Does a stack of four dielectric layers reflect at every angle up to 60°?

An infinite stack of period 1 has thicknesses d = 0.6, 0.1, 0.1 and 0.2 and permittivities ε = 20, 2, 2.5 and 4. Let ν be the period over the vacuum wavelength, and λ = (2πν)². Light that has angle θ in vacuum obeys −(p u′)′ = λ w u, with p = 1 and w = ε − sin²θ for TE waves, or p = 1/ε and w = 1 − sin²θ/ε for TM waves. The first gap runs from ν₁ to ν₂. Is any frequency in it for both polarizations and all θ ≤ 60°?

Bounds are rounded outwards (lower ones down, upper ones up). Percentages come from the printed numbers.

As θ grows w falls, so by min–max every edge rises, and only ν₂ at 0° and ν₁ at 60° matter. At 0° the two polarizations have the same bands, so start there with TE. The edges are the two lowest antiperiodic eigenvalues λⱼ = 1/xⱼ, and by Hadamard's theorem the period's transfer matrix has (2 + tr T)/4 = Π(1 − λxⱼ). A layer with r = d/p, m = wd and φ² = λrm multiplies (u, pu′) by [[cos φ, r sin φ/φ], [−λm sin φ/φ, cos φ]]. The running product T is a power series with exact rational coefficients, shown here cut short and rounded:

through layer | r | m | T₁₁ | T₁₂ | T₂₁ | T₂₂
1 | 0.6 | 12 | 1 − 3.6λ + 2.16λ² | 0.6 − 0.72λ | −12λ + 14.4λ² | 1 − 3.6λ + 2.16λ²
2 | 0.1 | 0.2 | 1 − 4.81λ + 3.6400λ² | 0.7 − 1.0863λ | −12.2λ + 15.241λ² | 1 − 3.73λ + 2.3404λ²
3 | 0.1 | 0.25 | 1 − 6.0425λ + 5.2293λ² | 0.8 − 1.4685λ | −12.45λ + 16.597λ² | 1 − 3.9175λ + 2.6594λ²
4 | 0.2 | 0.8 | 1 − 8.6125λ + 9.0995λ² | 1 − 2.3213λ | −13.25λ + 22.448λ² | 1 − 4.6375λ + 4.1657λ²

The full, unrounded product has
(2 + tr T)/4 ≈ 1 − 3.3125 λ + 3.316310 λ² − 1.289362 λ³ + 0.2658688 λ⁴ − 0.03398208 λ⁵ + …

The xⱼ are the Green's operator's eigenvalues, all positive, and Newton's identities give its traces sₙ = Σ xⱼⁿ:
s₁ = Σr Σm/4 = 1×13.25/4 = 3.3125
s₂ ≈ 3.3125 s₁ − 3.316310 × 2 ≈ 4.340036
s₃ ≈ 3.3125 s₂ − 3.316310 s₁ + 1.289362 × 3 ≈ 7.259178
s₄ ≈ 3.3125 s₃ − 3.316310 s₂ + 1.289362 s₁ − 0.2658688 × 4 ≈ 12.86066
s₅ ≈ 3.3125 s₄ − 3.316310 s₃ + 1.289362 s₂ − 0.2658688 s₁ + 0.03398208 × 5 ≈ 23.41235

Since x₁ ≤ s₁, ν₁ ≥ 0.0874 (Lyapunov, Krein). The ratio sₙ/sₙ₋₁ bounds x₁ from below, being a weighted mean of the xⱼ. Likewise the roots of (s₃ − xs₂)(s₅ − xs₄) = (s₄ − xs₃)² are Ritz values, and bound x₁ and x₂ from below. From these s₂ to s₅, x² − 2.64502x + 1.46082 ≈ 0, so x₁ ≥ 1.8593 and x₂ ≥ 0.785. Each leaves less of s₅ for the other: x₁⁵ + x₂⁵ ≤ s₅, with x₂ ≤ x₁, gives x₁ ≤ 1.8741 and x₂ ≤ 1.04. The exact traces confirm all four. Without rounding, in terms of ν = 1/(2π√x), and ending at other traces, against a true gap of about 0.051678 (uncertified, from the roots of 2 + tr T):

last trace | ν₁ | ν₂ | share of the gap proved
1 | ≥ 0.0874 | ≥ 0.123 | none
2 | [0.110, 0.140] | ≥ 0.131 | none
3 | [0.1143, 0.1231] | ≥ 0.135 | 23.0%
4 | [0.1156, 0.1188] | [0.142, 0.276] | 44.9%
5 | [0.11626, 0.11672] | [0.156, 0.180] | 76.0%
6 | [0.116390, 0.116428] | [0.1654, 0.1697] | 94.8%
7 | [0.1164020, 0.1164049] | [0.16764, 0.16832] | 99.1%
8 | [0.1164029, 0.1164032] | [0.16801, 0.16812] | 99.9%
9 | [0.1164030, 0.1164031] | [0.168069, 0.168087] | 99.98%

For TM at 60°:

through layer | r | m | T₁₁ | T₁₂ | T₂₁ | T₂₂
1 | 12 | 0.5775 | 1 − 3.465λ + 2.0010λ² | 12 − 13.86λ | −0.5775λ + 0.66701λ² | 1 − 3.465λ + 2.0010λ²
2 | 0.2 | 0.0625 | 1 − 3.5868λ + 2.1563λ² | 12.2 − 14.628λ | −0.64λ + 0.88731λ² | 1 − 4.2213λ + 2.8905λ²
3 | 0.25 | 0.07 | 1 − 3.7555λ + 2.4100λ² | 12.45 − 15.791λ | −0.71λ + 1.1442λ² | 1 − 5.084λ + 3.9539λ²
4 | 0.8 | 0.1625 | 1 − 4.3885λ + 3.5825λ² | 13.25 − 20.685λ | −0.8725λ + 1.8041λ² | 1 − 7.1721λ + 6.8950λ²

The full, unrounded product has
(2 + tr T)/4 ≈ 1 − 2.89015625 λ + 2.619380 λ² − 0.9292158 λ³ + 0.1751370 λ⁴ − 0.02047086 λ⁵ + …

s₁ = Σr Σm/4 = 13.25×0.8725/4 = 2.89015625
s₂ ≈ 2.89015625 s₁ − 2.619380 × 2 ≈ 3.114243
s₃ ≈ 2.89015625 s₂ − 2.619380 s₁ + 0.9292158 × 3 ≈ 4.217879
s₄ ≈ 2.89015625 s₃ − 2.619380 s₂ + 0.9292158 s₁ − 0.1751370 × 4 ≈ 6.017974
s₅ ≈ 2.89015625 s₄ − 2.619380 s₃ + 0.9292158 s₂ − 0.1751370 s₁ + 0.02047086 × 5 ≈ 8.834642

From these s₂ to s₅, x² − 2.24006x + 1.10149 ≈ 0, so x₁ ≥ 1.5111 and x₂ ≥ 0.728. Then x₁ ≤ 1.5389 and x₂ ≤ 0.991. The exact traces confirm all four. Without rounding, in terms of ν = 1/(2π√x), and ending at other traces, against a true gap of about 0.042817:

last trace | ν₁ | ν₂ | share of the gap proved
1 | ≥ 0.0936 | ≥ 0.132 | none
2 | [0.119, 0.154] | ≥ 0.142 | none
3 | [0.125, 0.137] | ≥ 0.145 | 18.7%
4 | [0.1271, 0.1325] | [0.149, 0.310] | 38.5%
5 | [0.1282, 0.1295] | [0.159, 0.187] | 68.9%
6 | [0.12866, 0.12878] | [0.1687, 0.1735] | 93.2%
7 | [0.1287003, 0.1287102] | [0.17107, 0.17180] | 98.9%
8 | [0.1287036, 0.1287046] | [0.17145, 0.17157] | 99.8%
9 | [0.1287039, 0.1287041] | [0.171511, 0.171528] | 99.98%

So ν₁ at 60° lies in [0.1287039, 0.1287041] for TM, and nine traces likewise put it in [0.11883, 0.11884] for TE, against [0.168069, 0.168087] for ν₂ at 0°. Hence 0.1287041 < ν < 0.168069 is in the gap throughout, which is 76% of the gap proved at 0°.